Order of two Bloch levels at X in a tetragonal lattice with space group P4₂/mnm

A particle in the infinite continuum has H = −∇² + V, with

V = −C₁ − 2 C₂
C₁ = cos x cos z + cos y cos z
C₂ = sin x sin y cos z

The coordinates are the phases bᵢ·r of the cell's reciprocal basis, so ∇² = ∂x² + ∂y² + 0.75∂z², with energies in units of ħ²b₁²/2m. Reciprocal vectors G = (h, j, l) have integer entries, and |G|² = h² + j² + 0.75l².

At Bloch vector k = (1/2, 0, 0), sector A is even under (x, y, z) → (−x, −y, −z) and (x, y, −z). Sector B is odd under (−x + π, y + π, z + π) and (x, y, −z). Bound their lowest levels, E_A and E_B, and Δ = E_B − E_A.

Bounds are rounded outwards (lower ones down, upper ones up). Percentages and bounds on Δ come from the printed numbers.

Term by term V ≥ −(1×2 + 2×1) = −4, and subdividing the cell proves V ≥ v = −2.51.

Sector A has symmetrized waves of kinetic energy 0.25, 1, 1.25, …, of which 20 are needed.

function | kinetic energy t | mean square
f₁ = cos(x/2) | 0.25 | 1/2
f₂ = cos(x/2) cos z | 1 | 1/4
f₃ = cos(x/2 + y) | 1.25 | 1/2
f₄ = cos(x/2 + y) cos z | 2 | 1/4
f₅ = cos(x/2 − y) cos z | 2 | 1/4
f₆ = cos(3x/2) | 2.25 | 1/2
f₇ = cos(3x/2) cos z | 3 | 1/4
f₈ = cos(3x/2 − y) | 3.25 | 1/2
f₉ = cos(x/2) cos 2z | 3.25 | 1/4
f₁₀ = cos(3x/2 + y) cos z | 4 | 1/4
f₁₁ = cos(3x/2 − y) cos z | 4 | 1/4
f₁₂ = cos(x/2 + 2y) | 4.25 | 1/2
f₁₃ = cos(x/2 + y) cos 2z | 4.25 | 1/4
f₁₄ = cos(x/2 − 2y) | 4.25 | 1/2
f₁₅ = cos(3x/2) cos 2z | 5.25 | 1/4
f₁₆ = cos(3x/2 − y) cos 2z | 6.25 | 1/4
f₁₇ = cos(3x/2 − 2y) | 6.25 | 1/2
f₁₈ = cos(x/2 + 2y) cos 2z | 7.25 | 1/4
f₁₉ = cos(x/2 − 2y) cos 2z | 7.25 | 1/4
f₂₀ = cos(3x/2 − 2y) cos 2z | 9.25 | 1/4

C₁f₁ = (1/2) f₂ + (1/2) f₄ + (1/2) f₅ + (1/2) f₇
C₂f₁ = −(1/4) f₄ + (1/4) f₅ − (1/4) f₁₀ + (1/4) f₁₁
Vf₁ = −0.5 f₂ − f₅ − 0.5 f₇ + 0.5 f₁₀ − 0.5 f₁₁
C₁f₅ = (1/4) f₁ + (1/4) f₃ + (1/4) f₈ + (1/4) f₉ + (1/4) f₁₃ + (1/4) f₁₄ + (1/4) f₁₆ + (1/4) f₁₉
C₂f₅ = (1/8) f₁ − (1/8) f₆ + (1/8) f₉ − (1/8) f₁₂ − (1/8) f₁₅ + (1/8) f₁₇ − (1/8) f₁₈ + (1/8) f₂₀
Vf₅ = −0.5 f₁ − 0.25 f₃ + 0.25 f₆ − 0.25 f₈ − 0.5 f₉ + 0.25 f₁₂ − 0.25 f₁₃ − 0.25 f₁₄ + 0.25 f₁₅ − 0.25 f₁₆ − 0.25 f₁₇ + 0.25 f₁₈ − 0.25 f₁₉ − 0.25 f₂₀

So f₁ has energy θ = 0.25, and squared couplings (after normalization) w₂ = 0.5²/2 = 0.125, w₅ = 1²/2 = 0.5, w₇ = 0.5²/2 = 0.125, w₁₀ = 0.5²/2 = 0.125 and w₁₁ = 0.5²/2 = 0.125. Orthogonal to f₁ and f₅, H ≥ t + v ≥ 1 − 2.51 = −1.51. So E = −1.6 is a lower bound if the Schur complement of H − E on f₁ and f₅ is nonnegative. Each other function lowers that by at most the product of its couplings over t + v − E, which leaves 1/2 × [[a, b], [b, c]], with
a = 1.85 − 0.125/0.09 − 0.125/2.09 − 0.25/3.09 ≥ 0.32
c = 1.8 − 0.0625/0.34 − 0.0625/1.34 − 0.1875/2.34 − 0.15625/3.34 − 0.03125/4.34 − 0.09375/5.34 − 0.0625/6.34 − 0.03125/8.34 ≥ 1.404
b = −0.5
As a > 0 and ac ≥ b², E_A ≥ −1.6. From above, f₁ + u f₅ has energy (0.25 − u + u²)/(1 + 0.5 u²), and u = 0.5 gives E_A ≤ 0.00.

Sector B starts at t = 1, 2, 2, …, of which 20 are needed.

function | t | mean square
g₁ = cos(x/2) sin z + sin(x/2) sin z | 1 | 1/2
g₂ = cos(x/2 + y) sin z − sin(x/2 − y) sin z | 2 | 1/2
g₃ = cos(3x/2) sin z − sin(3x/2) sin z | 3 | 1/2
g₄ = cos(x/2) sin 2z − sin(x/2) sin 2z | 3.25 | 1/2
g₅ = sin(3x/2 + y) sin z + cos(3x/2 − y) sin z | 4 | 1/2
g₆ = sin(x/2 + y) sin 2z + cos(x/2 − y) sin 2z | 4.25 | 1/2
g₇ = cos(x/2 + y) sin 2z + sin(x/2 − y) sin 2z | 4.25 | 1/2
g₈ = sin(x/2 + 2y) sin z + cos(x/2 − 2y) sin z | 5 | 1/2
g₉ = cos(x/2 + 2y) sin z + sin(x/2 − 2y) sin z | 5 | 1/2
g₁₀ = cos(3x/2) sin 2z + sin(3x/2) sin 2z | 5.25 | 1/2
g₁₁ = sin(3x/2 + y) sin 2z − cos(3x/2 − y) sin 2z | 6.25 | 1/2
g₁₂ = cos(3x/2 + y) sin 2z − sin(3x/2 − y) sin 2z | 6.25 | 1/2
g₁₃ = sin(3x/2 + 2y) sin z − cos(3x/2 − 2y) sin z | 7 | 1/2
g₁₄ = cos(x/2) sin 3z + sin(x/2) sin 3z | 7 | 1/2
g₁₅ = cos(x/2 + y) sin 3z − sin(x/2 − y) sin 3z | 8 | 1/2
g₁₆ = cos(3x/2) sin 3z − sin(3x/2) sin 3z | 9 | 1/2
g₁₇ = sin(3x/2 + y) sin 3z + cos(3x/2 − y) sin 3z | 10 | 1/2
g₁₈ = sin(x/2 + 2y) sin 3z + cos(x/2 − 2y) sin 3z | 11 | 1/2
g₁₉ = cos(x/2 + 2y) sin 3z + sin(x/2 − 2y) sin 3z | 11 | 1/2
g₂₀ = sin(3x/2 + 2y) sin 3z − cos(3x/2 − 2y) sin 3z | 13 | 1/2

C₁g₁ = (1/4) g₄ + (1/4) g₆ + (1/4) g₇ + (1/4) g₁₀
C₂g₁ = (1/8) g₆ − (1/8) g₇ − (1/8) g₁₁ − (1/8) g₁₂
Vg₁ = −0.25 g₄ − 0.5 g₆ − 0.25 g₁₀ + 0.25 g₁₁ + 0.25 g₁₂
C₁g₆ = (1/4) g₁ + (1/4) g₂ + (1/4) g₅ + (1/4) g₈ + (1/4) g₁₄ + (1/4) g₁₅ + (1/4) g₁₇ + (1/4) g₁₈
C₂g₆ = (1/8) g₁ − (1/8) g₃ − (1/8) g₉ − (1/8) g₁₃ + (1/8) g₁₄ − (1/8) g₁₆ − (1/8) g₁₉ − (1/8) g₂₀
Vg₆ = −0.5 g₁ − 0.25 g₂ + 0.25 g₃ − 0.25 g₅ − 0.25 g₈ + 0.25 g₉ + 0.25 g₁₃ − 0.5 g₁₄ − 0.25 g₁₅ + 0.25 g₁₆ − 0.25 g₁₇ − 0.25 g₁₈ + 0.25 g₁₉ + 0.25 g₂₀

Here θ = 1, and w₄ = 0.25² = 0.0625, w₆ = 0.5² = 0.25, w₁₀ = 0.25² = 0.0625, w₁₁ = 0.25² = 0.0625 and w₁₂ = 0.25² = 0.0625. Keeping g₁ and g₆, with E = −0.53 below 2 − 2.51:
a = 1.53 − 0.0625/1.27 − 0.0625/3.27 − 0.125/4.27 ≥ 1.432
c = 4.78 − 0.0625/0.02 − 0.0625/1.02 − 0.0625/2.02 − 0.125/3.02 − 0.3125/5.02 − 0.0625/6.02 − 0.0625/7.02 − 0.0625/8.02 − 0.125/9.02 − 0.0625/11.02 ≥ 1.412
b = −0.5
As a > 0 and ac ≥ b², E_B ≥ −0.53. From above, g₁ + u g₆ has energy (1 − u + 4.25 u²)/(1 + u²), and u = 0.15 gives E_B ≤ 0.93.

So far −0.53 ≤ Δ ≤ 2.53, which leaves the order open. Now let P project on a sector's n functions of least kinetic energy, listed above or not. Ritz's upper bound ignores the rest. Schur's lower bound keeps the couplings to them, but lowers V to −2.51 among them. Aronszajn's lowers W = V + 2.51 ≥ 0 to WP(PWP)⁻¹PW, and also bounds the second level, which Temple's inequality needs.

sector | n | Ritz (upper) | Schur | Aronszajn | Temple | (upper − best lower)/splitting | time
A | 1 | 0.25 | −1.61 | −1.54 | no bound | 154% | 3 ms
A | 4 | 0.03 | −1.06 | −0.86 | no bound | 77% | 3 ms
A | 11 | −0.22 | −0.40 | −0.38 | −1.29 | 14% | 3 ms
A | 25 | −0.300 | −0.313 | −0.312 | −0.435 | 1.0% | 5 ms
A | 57 | −0.30901 | −0.30931 | −0.30930 | −0.31539 | 0.025% | 8 ms
A | 126 | −0.3092592 | −0.3092613 | −0.3092612 | −0.3093341 | 0.00017% | 24 ms
B | 1 | 1.00 | −0.52 | −0.52 | no bound | 131% | 4 ms
B | 3 | 1.00 | 0.39 | 0.48 | no bound | 45% | 4 ms
B | 7 | 0.97 | 0.64 | 0.69 | 0.11 | 24% | 4 ms
B | 18 | 0.8524 | 0.8487 | 0.8488 | 0.8257 | 0.31% | 5 ms
B | 40 | 0.85017 | 0.84961 | 0.84962 | 0.84383 | 0.047% | 8 ms
B | 92 | 0.8497107 | 0.8497087 | 0.8497087 | 0.8496677 | 0.00017% | 19 ms

Hence 1.1589679 ≤ Δ ≤ 1.1589719, and A is lower. Among all the levels at this k (uncertified), E_A is shared by bands 1 and 2 and E_B is shared by bands 5 and 6.

First-order perturbation theory gives Δ = 0.75. Second order gives 0.25 − 0.125/0.75 − 0.5/1.75 − 0.125/2.75 − 0.25/3.75 ≈ −0.3145 for A, which is provably too low, by about 0.45% of |Δ|. For B it gives 1 − 0.0625/2.25 − 0.25/3.25 − 0.0625/4.25 − 0.125/5.25 ≈ 0.8568, which is provably too high, by about 0.61% of |Δ|.

Against E_B ≈ 0.850, at n = 7 the Ritz value, 0.969, is 0.119 too high and the Schur bound, 0.648, is 0.202 too low. The omitted part of the state has mean kinetic energy 4.7 and mean potential −0.4 (uncertified), where the bound assumes −2.51. Giving every omitted function the least of their kinetic energies, 4.25, makes the Schur bound 0.570, which multiplies its error by 1.4. Using the floor −4 instead makes the Schur bound −0.085, which multiplies its error by 4.6.